The 2pσ level of AlN¹⁹⁺ at R = 0.3 bohr

An electron in ℝ³ has H = −½Δ − 13/r_A − 7/r_B in atomic units, with A and B fixed 0.3 apart. In ξ = (r_A+r_B)/0.3 and η = (r_B−r_A)/0.3, 2pσ has axial angular momentum m = 0, no node in ξ and one node in η. We enclose the 2pσ eigenvalue E.

Bounds are rounded outwards (lower ones down, upper ones up). Gaps and percentages come from the printed numbers, unless stated otherwise.

At R = 0 the level is the 2p state of charge 20, at −50. 1sσ and 2pσ never cross, so at large R they end at −169/2 (n = 1 on A) and −49/2 (n = 1 on B), 2pσ with parabolic numbers n₁ = 0, n₂ = 0.

With E = −(200/9)p², 2r_Ar_B(H−E) splits into
X = −∂(ξ²−1)∂ + p²(ξ²−1) − 6ξ on ξ > 1 and Y = −∂(1−η²)∂ + p²(1−η²) − 1.8η on |η| < 1.
Let α be X's lowest eigenvalue, and β Y's second. Both grow with p, and they cancel at the p of 2pσ. So any p and λ with α ≥ λ ≥ −β prove E ≥ −(200/9)p², and the reverse inequalities prove the reverse.

For a lower bound take p = 1.66 and λ = −3.585, and put ν = 6/2p = 150/83 and x = 3.32(ξ−1). Expand in Laguerre functions, f = e^(−x/2) Σ cₖLₖ(x). X is the diagonal 6.64(k+1/2) − ν(ν−1) − 6, plus D†D with D = x d/dx + x/2 − 67/83. D†D is a sum of squares that link neighbouring k. Dropping the squares that reach k ≥ 2 can only lower X + 3.585. It leaves a diagonal tail ≥ 12.7 and this form, exact in the proof and rounded here:
−0.5538c₀² + 6.086c₁² + (0.8072c₀ + c₁)².
Gaussian elimination, here and below on the exact form, gives the pivots 0.0978 (c₀), 0.421 (c₁). Each negative one counts an eigenvalue under λ, and with no negative pivot, α ≥ −3.585.

On series Σ (2l+1)uₗPₗ(η) of Legendre polynomials, Y − 3.585 has the form Σ [(2l+1)(l²+l−5.385)uₗ² + 1.8(l+1)(uₗ−uₗ₊₁)² + 2.7556(l+1)(l+2)(uₗ−uₗ₊₂)²/(2l+3)]. Dropping the squares that reach l ≥ 5 leaves a tail ≥ 24.615 and this symmetric 5×5 band matrix:
l | diagonal | to l+1 | to l+2 | pivot
0 | −1.748 | −1.8 | −1.837 | −1.75
1 | −1.448 | −3.6 | −3.307 | 0.405
2 | 18.64 | −5.4 | −4.724 | 13.4
3 | 62.21 | −7.2 | – | 7.27
4 | 143.5 | – | – | 115
With one negative pivot, β ≥ 3.585 and E ≥ −(200/9)(1.66)² ≥ −61.24.

For an upper bound keep every square, but set the coefficients with k ≥ 2 or l ≥ 5 to zero, which can only raise α and β. At p = 1.65, λ = −3.6 and ν = 20/11, X + 3.6 gives
−0.5876c₀² + 6.012c₁² + (0.8182c₀ + c₁)² + (−0.1818c₁)²,
which is about −0.40 at (c₀, c₁) = (7, −1), so α < −3.6. Y − 3.6 gives Σ [(2l+1)(l²+l−5.4)uₗ² + 1.8(l+1)(uₗ−uₗ₊₁)² + 2.7225(l+1)(l+2)(uₗ−uₗ₊₂)²/(2l+3)]:
l | diagonal | to l+1 | to l+2 | pivot
0 | −1.785 | −1.8 | −1.815 | −1.79
1 | −1.533 | −3.6 | −3.267 | 0.282
2 | 18.48 | −5.4 | −4.667 | 9.23
3 | 68.12 | −7.2 | – | −42.4
4 | 159.7 | – | – | 167
With 2 negative pivots, β < 3.6 and E < −60.50.

Keeping N Laguerre and L Legendre terms, and tuning p, gives these bounds on E. The spreads are the distances between the two bounds on α, and on β, at the true p.
N | L | α spread | β spread | lower | upper | gap/(−E) | time
0 | 0 | – | – | −189 | none | – | 8 ms
2 | 3 | 0.0005 | 0.7 | −72.1 | −60.2 | 20% | 6 ms
2 | 5 | 0.0005 | 0.005 | −61.065 | −60.982 | 0.14% | 6 ms
2 | 7 | 0.0005 | 4×10⁻⁶ | −60.9909 | −60.9839 | 0.011% | 6 ms
3 | 7 | 9×10⁻⁶ | 4×10⁻⁶ | −60.98565 | −60.98546 | 0.00031% | 7 ms
4 | 9 | 4×10⁻⁷ | 7×10⁻¹⁰ | −60.9855056 | −60.9854999 | 9.3×10⁻⁶% | 7 ms
The first row, with no squares, solves 2p + 3/p − 9/p² = 5.8. With long cuts but one whole group of squares omitted, the bound is −108 without 1.8(1−η) (77% too low), −98.1 without p²(1−η²) (61% too low) and −67.9 without D†D (11% too low).

Uncertified, the eigenfunctions of X and Y for 2pσ have ⟨ξ⟩ = 1.377, ⟨ξ²⟩ = 2.032, ⟨η⟩ = −0.418 and ⟨η²⟩ = 0.518. So ⟨1/r_A⟩ = (20/3)(1.377 − 0.418)/(2.032 − 0.518) = 4.22, ⟨1/r_B⟩ = (20/3)(1.377 + 0.418)/(2.032 − 0.518) = 7.90. Their unrounded values give ⟨−½Δ⟩ = 49.3 and, by the virial theorem, dE/dR = 39.

Changing B's charge at R = 0.3, cuts that reach a gap of 0.01% before rounding give:
Z_B | p | N | L | E
0 | 0.98 | 2 | 6 | [−21.126, −21.124]
1.75 | 1.1 | 2 | 6 | [−28.487, −28.484]
3.5 | 1.3 | 2 | 6 | [−37.447, −37.442]
5.25 | 1.5 | 3 | 6 | [−48.213, −48.210]
7 | 1.7 | 3 | 6 | [−60.987, −60.985]
8.75 | 1.8 | 3 | 6 | [−75.898, −75.896]
10.5 | 2.0 | 3 | 6 | [−92.842, −92.841]